Proving the ground-state spin of a bow tie as a hopping varies

The five sites have one orbital each, and the six bonds are 1–2–3, 4–5, 1–3, 1–4 and 1–5. The Hamiltonian is H = −t Σ hᵢⱼ + U Σ nᵢ↑nᵢ↓, where hᵢⱼ = Σσ (c†ᵢσ cⱼσ + h.c.) hops along a bond. Here t = 1 and U = 8, so energies are in units of t.

Let H(λ) be this Hamiltonian with the hopping on 1–2, 1–3 and 1–4 multiplied by λ. E(S) is the finite model's lowest energy with six electrons and total spin S. Which spin is lowest at each point of 0.2 ≤ λ ≤ 0.8?

Lower bounds are rounded down, intervals where the spin is proved are rounded inwards, and those that contain a crossing outwards. Percentages come from the printed intervals.

Values on a grid prove nothing in between, but each E is a minimum of functions linear in λ, and so is concave. It therefore lies above the chord through any two lower bounds, between their points, and below the straight line ⟨H(λ)⟩ of any one trial state, whose slope is that state's hopping energy on the scaled bonds per unit λ. The lower bounds below come from verified Cholesky factorizations (the numbers of multiplets are 50 for S = 0 and 45 for S = 1; 0.2 s in all), and the lines from the lowest state at each point, rounded upwards.

λ | E(0) ≥ | line above E(0) | E(1) ≥ | line above E(1) | other spins ≥
0.2 | 5.9234 | 5.7952 + 0.6415λ | 5.9982 | 6.129 − 0.6533λ | 6.4417
0.258 | 5.9586 | 5.811 + 0.5725λ | 5.9591 | 6.1392 − 0.6977λ | 6.3868
0.3 | 5.9815 | 5.8256 + 0.5203λ | 5.9291 | 6.1482 − 0.7299λ | 6.3443
0.5 | 5.8069 | 6.6726 − 1.7311λ | 5.7677 | 6.2098 − 0.884λ | 6.1167
0.55 | 5.7186 | 6.7098 − 1.8019λ | 5.7225 | 6.2303 − 0.923λ | 6.0547
0.6 | 5.6269 | 6.7461 − 1.8652λ | 5.6620 | 6.5886 − 1.5442λ | 5.9910
0.8 | 5.2321 | 6.8904 − 2.0727λ | 5.3219 | 6.806 − 1.855λ | 5.7229

The lines above E(0) from λ = 0.6 and 0.8 meet at λ ≈ 0.69542, at a height of 5.4490. The nearest rival chord, under E(1), is at 5.4997 there and clears both ends too, so S = 0 on that whole interval. Between λ = 0.55 and 0.5, the chord under E(1) minus the line 6.7098 − 1.8019λ above E(0) goes from 0.003745 to −0.04115, which gives S = 0 from 0.55 down to 0.54583. Between λ = 0.5 and 0.55, the chord under E(0) minus the line 6.2098 − 0.884λ above E(1) goes from 0.0391 to −0.0050, which gives S = 1 from 0.5 up to 0.544. The points were chosen one at a time, each near the middle of a long stretch that was still open. Using every interval's chords and the lines from its two ends, they decide this much:

point added | proved | share of the range left open
0.2 and 0.8 | S = 0 on (0.2, 0.242) and (0.706, 0.8) | 77%
0.5 | S = 0 on (0.2, 0.252) and (0.648, 0.8); S = 1 on (0.422, 0.537) | 47%
0.3 | S = 0 on (0.2, 0.256) and (0.648, 0.8); S = 1 on (0.261, 0.537) | 19%
0.6 | S = 0 on (0.2, 0.256) and (0.557, 0.8); S = 1 on (0.261, 0.542) | 3.3%
0.55 | S = 0 on (0.2, 0.2565) and (0.5459, 0.8); S = 1 on (0.2602, 0.5451) | 0.75%
0.258 | S = 0 on (0.2, 0.2583) and (0.54583, 0.8); S = 1 on (0.25848, 0.54519) | 0.14%

The singlet and the triplet cross somewhere in 0.25830 ≤ λ ≤ 0.25848. At λ = 0.258 their lines' slopes are 0.5725 and −0.6977, so raising λ favours the triplet. The triplet and the singlet cross somewhere in 0.54519 ≤ λ ≤ 0.54583. At λ = 0.55 their lines' slopes are −0.923 and −1.8019, so raising λ favours the singlet.